One electron on the bare nuclei of C₅H₅NO (SMILES Oc1ccccn1)

The 12 nuclei of C₅H₅NO are fixed by this idealized Z-matrix, in bohr and degrees:
O1
C2 O1 2.55
C3 C2 2.6 O1 121
C4 C3 2.65 C2 117 O1 180
C5 C4 2.65 C3 119 C2 0
C6 C5 2.6 C4 118 C3 0
N7 C6 2.55 C5 124 C4 0
H8 O1 1.85 C2 99 C3 180
H9 C3 2.05 C2 121 O1 0
H10 C4 2.05 C3 120 C2 180
H11 C5 2.05 C4 121 C3 180
H12 C6 2.05 C5 121 C4 180
One nonrelativistic electron in ℝ³ has H = −½Δ − Σ Zᵢ/rᵢ in atomic units. We enclose the deepest levels of this ion, C₅H₅NO⁴⁹⁺.

Bounds are rounded outwards (lower ones down, upper ones up). Percentages come from the printed numbers.

Near a nucleus Z, the other 11 attract by Φ + U₁ + U₂ + …, where the multipole Uₗ has the angular mean square (Mₗrˡ)²/(2l+1), so M₁ is the field. Its 1s level should be near e = −Z²/2 − Φ. Distances are shown rounded, but all sums use them unrounded.
O1: Φ = 6/2.55 + 6/4.48 + 6/6.84 + 6/7.66 + 6/6.56 + 7/4.22 + 1/1.85 + 1/4.99 + 1/8.54 + 1/9.71 + 1/8.11 ≈ 9.008, so e ≈ −41.008. The fields, 0.92 from C2, 0.39 from N7, 0.30 from C3, 0.29 from H8 and 7 more, combine to M₁ = 1.91; M₂ = 0.469 and M₃ = 0.192.
C2: Φ = 8/2.55 + 6/2.6 + 6/4.48 + 6/5.12 + 6/4.29 + 7/2.51 + 1/3.38 + 1/4.06 + 1/6.35 + 1/7.16 + 1/6.11 ≈ 13.153, so e ≈ −31.153. The fields, 1.2 from O1, 1.1 from N7, 0.89 from C3, 0.33 from C6 and 7 more, combine to M₁ = 0.529; M₂ = 0.762 and M₃ = 0.384.
C3: Φ = 8/4.48 + 6/2.6 + 6/2.65 + 6/4.57 + 6/5.16 + 7/4.54 + 1/5.82 + 1/2.05 + 1/4.08 + 1/6.44 + 1/7.20 ≈ 11.574, so e ≈ −29.574. The fields, 0.89 from C2, 0.85 from C4, 0.40 from O1, 0.34 from N7 and 7 more, combine to M₁ = 1.57; M₂ = 0.560 and M₃ = 0.251.
C4: Φ = 8/6.84 + 6/4.48 + 2×6/2.65 + 6/4.50 + 7/5.27 + 1/7.84 + 1/4.12 + 1/2.05 + 1/4.10 + 1/6.39 ≈ 10.956, so e ≈ −28.956. The fields, 0.85 from C3, 0.85 from C5, 0.30 from C2, 0.30 from C6 and 7 more, combine to M₁ = 1.59; M₂ = 0.508 and M₃ = 0.240.
C5: Φ = 8/7.66 + 6/5.12 + 6/4.57 + 6/2.65 + 6/2.6 + 7/4.55 + 1/8.08 + 1/6.45 + 1/4.10 + 1/2.05 + 1/4.06 ≈ 10.899, so e ≈ −28.899. The fields, 0.89 from C6, 0.85 from C4, 0.34 from N7, 0.29 from C3 and 7 more, combine to M₁ = 1.61; M₂ = 0.514 and M₃ = 0.247.
C6: Φ = 8/6.56 + 6/4.29 + 6/5.16 + 6/4.50 + 6/2.6 + 7/2.55 + 1/6.41 + 1/7.20 + 1/6.38 + 1/4.06 + 1/2.05 ≈ 11.353, so e ≈ −29.353. The fields, 1.1 from N7, 0.89 from C5, 0.33 from C2, 0.30 from C4 and 7 more, combine to M₁ = 1.66; M₂ = 0.594 and M₃ = 0.286.
N7: Φ = 8/4.22 + 6/2.51 + 6/4.54 + 6/5.27 + 6/4.55 + 6/2.55 + 1/3.86 + 1/6.37 + 1/7.32 + 1/6.39 + 1/3.89 ≈ 11.386, so e ≈ −35.886. The fields, 0.96 from C2, 0.92 from C6, 0.45 from O1, 0.29 from C3 and 7 more, combine to M₁ = 1.79; M₂ = 0.614 and M₃ = 0.250.

Cutting space into disjoint balls and their exterior, with Neumann conditions, lowers every level. For a nucleus alone in a ball of radius d, the slopes of hydrogen's regular s and p solutions at Zd give floors, in units of Z²: O (d = 0.7) has its first two levels above −0.503×64 and −0.181×64; N (d = 0.8) has its first two levels above −0.503×49 and −0.181×49; C (d = 0.8) has its first two levels above −0.509×36 and −0.193×36; H (d = 0.6) has no level under −2.557. In C2's ball the others attract by at most Σ Z/(distance − 0.8) ≈ 8/1.75 + 6/1.8 + 6/3.68 + 6/4.32 + 6/3.49 + 7/1.71 + 1/2.58 + 1/3.26 + 1/5.55 + 1/6.36 + 1/5.31, which rounds up to 18.0. The exterior's potential is harmonic, so it is lowest on some ball's surface. For each ball, here are that attraction, the floors under its first two levels, and the floor under the potential on its surface.
ball | others | first | second | surface
O1 | 11.2 | −43.4 | −22.8 | −22.7
C2 | 18.0 | −36.4 | −25.0 | −25.5
C3 | 15.3 | −33.7 | −22.3 | −22.8
C4, C5 | 14.4 | −32.8 | −21.4 | −21.9
C6 | 15.1 | −33.5 | −22.1 | −22.6
N7 | 15.0 | −39.7 | −23.9 | −23.8
H8 (the worst H) | 15.1 | −17.7 | – | −16.8
So at most 7 levels lie under ρ = −25.5, set by C2's surface, and the ground energy is at least −43.4, against −1250 for the united atom.

With that count, Temple's lower bound lies about σ²/(−25.5 − e) under the energy of a trial function with variance σ². A plain 1s has σ² ≈ M₁²/Z² + 9M₂²/2Z⁴ + 45M₃²/Z⁶. The factor 1 + Σ Uₗ(1/(lZ²) + r/((l+1)Z)), over l ≤ L, cancels those multipoles and gains about 9M₁²/4Z⁴ + 15M₂²/2Z⁶ + 525M₃²/8Z⁸.
O1: σ² ≈ 1.91²/64 + 0.469²/910 + 0.192²/5825 ≈ 0.057, and with every remainder bounded it is at most 0.058, costing 0.058/15.5 = 0.0037. Polarizing gains 0.0020 + 6.3×10⁻⁶ + 1.4×10⁻⁷, and leaves σ² ≤ 0.00038, 4.1×10⁻⁵, 3.3×10⁻⁵ for L = 1, 2, 3.
C2: σ² ≈ 0.529²/36 + 0.762²/288 + 0.384²/1037 ≈ 0.0099, and with every remainder bounded it is at most 0.011, costing 0.011/5.65 = 0.0019. Polarizing gains 0.00049 + 9.3×10⁻⁵ + 5.8×10⁻⁶, and leaves σ² ≤ 0.0024, 0.00019, 2.2×10⁻⁵ for L = 1, 2, 3.
C3: σ² ≈ 1.57²/36 + 0.560²/288 + 0.251²/1037 ≈ 0.070, and with every remainder bounded it is at most 0.071, costing 0.071/4.07 = 0.017. Polarizing gains 0.0043 + 5.0×10⁻⁵ + 2.5×10⁻⁶, and leaves σ² ≤ 0.0016, 0.00025, 0.00017 for L = 1, 2, 3.
C4: σ² ≈ 1.59²/36 + 0.508²/288 + 0.240²/1037 ≈ 0.071, and with every remainder bounded it is at most 0.072, costing 0.072/3.46 = 0.021. Polarizing gains 0.0044 + 4.1×10⁻⁵ + 2.3×10⁻⁶, and leaves σ² ≤ 0.0014, 0.00024, 0.00017 for L = 1, 2, 3.
C5: σ² ≈ 1.61²/36 + 0.514²/288 + 0.247²/1037 ≈ 0.073, and with every remainder bounded it is at most 0.074, costing 0.074/3.40 = 0.022. Polarizing gains 0.0045 + 4.2×10⁻⁵ + 2.4×10⁻⁶, and leaves σ² ≤ 0.0014, 0.00026, 0.00018 for L = 1, 2, 3.
C6: σ² ≈ 1.66²/36 + 0.594²/288 + 0.286²/1037 ≈ 0.078, and with every remainder bounded it is at most 0.078, costing 0.078/3.85 = 0.020. Polarizing gains 0.0048 + 5.7×10⁻⁵ + 3.2×10⁻⁶, and leaves σ² ≤ 0.0018, 0.00032, 0.00021 for L = 1, 2, 3.
N7: σ² ≈ 1.79²/49 + 0.614²/534 + 0.250²/2614 ≈ 0.066, and with every remainder bounded it is at most 0.067, costing 0.067/10.4 = 0.0064. Polarizing gains 0.0030 + 2.4×10⁻⁵ + 7.1×10⁻⁷, and leaves σ² ≤ 0.00084, 0.00011, 7.2×10⁻⁵ for L = 1, 2, 3.

Lehmann's method treats the 7 functions together: if (H−λ)(H−ρ) is negative on the span of m of them, m levels lie between λ and ρ. Terms between sites are bounded by Cauchy–Schwarz. This and Ritz's upper bounds take 1.1 s of interval arithmetic. The table has each level's enclosure without polarization, its widths before rounding as L grows, and the best enclosure.
level | near | L=0 | widths at L=1, 2, 3 | best | width/Φ
1 | O1 | [−41.0120, −41.0082] | 2×10⁻⁵, 2×10⁻⁶, 2×10⁻⁶ | [−41.010292, −41.010289] | 3×10⁻⁵%
2 | N7 | [−35.8924, −35.8860] | 8×10⁻⁵, 9×10⁻⁶, 6×10⁻⁶ | [−35.889048, −35.889041] | 6×10⁻⁵%
3 | C2 | [−31.1547, −31.1528] | 0.0004, 3×10⁻⁵, 5×10⁻⁶ | [−31.153408, −31.153402] | 5×10⁻⁵%
4 | C3 | [−29.592, −29.573] | 0.0004, 6×10⁻⁵, 4×10⁻⁵ | [−29.57815, −29.57810] | 0.0004%
5 | C6 | [−29.374, −29.353] | 0.0004, 8×10⁻⁵, 5×10⁻⁵ | [−29.35808, −29.35802] | 0.0005%
6 | C4 | [−28.977, −28.956] | 0.0004, 8×10⁻⁵, 6×10⁻⁵ | [−28.96056, −28.96049] | 0.0006%
7 | C5 | [−28.922, −28.899] | 0.0004, 9×10⁻⁵, 7×10⁻⁵ | [−28.90390, −28.90382] | 0.0007%

The C levels spread over at least 2.24, from C2 up to C5. To more digits C6's e is in [−29.3531941, −29.3531940], so level 5 lies between 0.00482 and 0.00489 below it. The balls' −43.4 was 5.8% too low.